A nuclear rotor with two frozen quasiparticles at spin 21: bounds from sums of squares

A rigid core with rotational constants a_k = 2, 3, 5 carries a fixed angular momentum j = (9/2, 0, 11/2). Its energy is Σ a_k (S_k − j_k)², less the constant 191.75. On the 43 states of S = 21, with [S_x, S_y] = iS_z,
H = 2 S_x² + 3 S_y² + 5 S_z² − 18 S_x − 55 S_z.
Bound the lowest eigenvalue E.

Bounds are rounded outwards (lower ones down, upper ones up). Gaps and percentages come from the printed numbers, unless stated otherwise.

A coherent state along the unit vector n has ⟨S_x²⟩ = 430.5 n_x² + 10.5, so ⟨H⟩ = 861 n_x² + 1291.5 n_y² + 2152.5 n_z² − 378 n_x − 1155 n_z + 105. At n = (√0.851004, 0, 0.386), E ≤ 363.90. At the unrounded minimum the curvatures of ⟨H⟩/S are 60.51 and 124.2, so harmonic fluctuations would lower its 363.894 by (√124.2 − √60.51)²/4, to 361.062 (uncertified). With m the projection on the unrounded best n, the states m = 20 and 19 lie 92.4 and 182 above m = 21, and |⟨21|H|19⟩| ≈ 22.8. Mixing m ≥ 19 gives E ≤ 361.070, m ≥ 17 gives E ≤ 360.934 and m ≥ 13 gives E ≤ 360.924.

Berezin–Lieb. H is an integral over coherent-state projectors, which resolve the identity, of a function found by S_x → 22 n_x and S_x² → 22·22.5 n_x² − 11. So E is at least that function's minimum on the sphere. The function is 990 n_x² + 1485 n_y² + 2475 n_z² − 396 n_x − 1210 n_z − 110. Adding −777.15 (n² − 1) and completing squares, E ≥ −110 + 777.15 − 198²/212.85 − 605²/1697.85 ≥ 267.38.

Real squares. Adding −1.55 times the Casimir S_x² + S_y² + S_z² = 462 gives H − 716.1 = 0.45 S_x² + 1.45 S_y² + 3.45 S_z² − 18 S_x − 55 S_z. Completing each square, E ≥ 716.1 − 9²/0.45 − 27.5²/3.45 ≥ 316.89. Equality would need the sharp values S_x = 20, S_y = 0 and S_z ≈ 7.97, against ΔS_y ΔS_z ≥ |⟨S_x⟩|/2 = 10.

Complex squares are positive too, and bring in the commutators:
A = 0.4088 S_x + 0.108 iS_y − 7.9155, A†A = 0.16711744 S_x² + 0.011664 S_y² − 6.4717128 S_x − 0.0441504 S_z + 62.65514025,
B = 3.4088 S_z − 2.169 iS_y − 27.446, B†B = 4.704561 S_y² + 11.61991744 S_z² − 7.3936872 S_x − 187.1158496 S_z + 753.282916.
With −1.5912 times the Casimir,
H − 735.1344 = 0.4088 S_x² + 1.4088 S_y² + 3.4088 S_z² − 18 S_x − 55 S_z = A†A/0.4088 + B†B/3.4088 + r S_y² − 7.9155²/0.4088 − 27.446²/3.4088,
where r = 1.4088 − 0.108²/0.4088 − 2.169²/3.4088 ≈ 0.00015 > 0. So E ≥ 735.1344 − 7.9155²/0.4088 − 27.446²/3.4088 ≥ 360.886.

Diagonalization gives E ≤ 360.92357, which is about 2.97 below the best coherent state's 363.894. Gaps are shares of that 2.97. The ground state's unrounded moments give ⟨A†A/0.4088⟩ ≈ 0.034, ⟨B†B/3.4088⟩ ≈ 0.0012 and ⟨r S_y²⟩ ≈ 0.0022. The harmonic estimate is too high by 4.7%. The best sums of squares of polynomials of degree d in the spin give these bounds, beside the (uncertified) moments of their dual solutions. Each row has its own certificate, which isn't printed, so d = 1 can beat the rounded squares above.
d | operators | E ≥ | gap | ⟨S_x²⟩ | ⟨S_y²⟩ | ⟨S_z²⟩ | ⟨S_x⟩ | ⟨S_z⟩ | time
1 | 4 | 360.88877 | 1.2% | 375.81 | 15.21 | 70.98 | 19.36 | 8.05 | 20 ms
2 | 9 | 360.92355 | 0.00067% | 375.84 | 15.14 | 71.01 | 19.36 | 8.05 | 60 ms
exact | – | 360.92356 | – | 375.84 | 15.14 | 71.01 | 19.36 | 8.05 | –

For other spins, with the linear terms multiplied by S/21, the energy, that scale and each method's gap are below. The row S = 21 uses the figures above, and the others unrounded ones.
S | E ≤ | scale | Berezin–Lieb | real squares | d = 1 | d = 2
5 | 34.26 | 0.705 | 3381% | 1464% | 3.9% | 0.017%
21/2 | 109.30 | 1.48 | 3223% | 1477% | 2.2% | ≤0.01%
21 | 360.93 | 2.97 | 3150% | 1483% | 1.2% | 0.00067%
42 | 1290.92 | 5.95 | 3112% | 1485% | 0.60% | ≤0.01%
84 | 4857.86 | 11.9 | 3093% | 1486% | 0.30% | ≤0.01%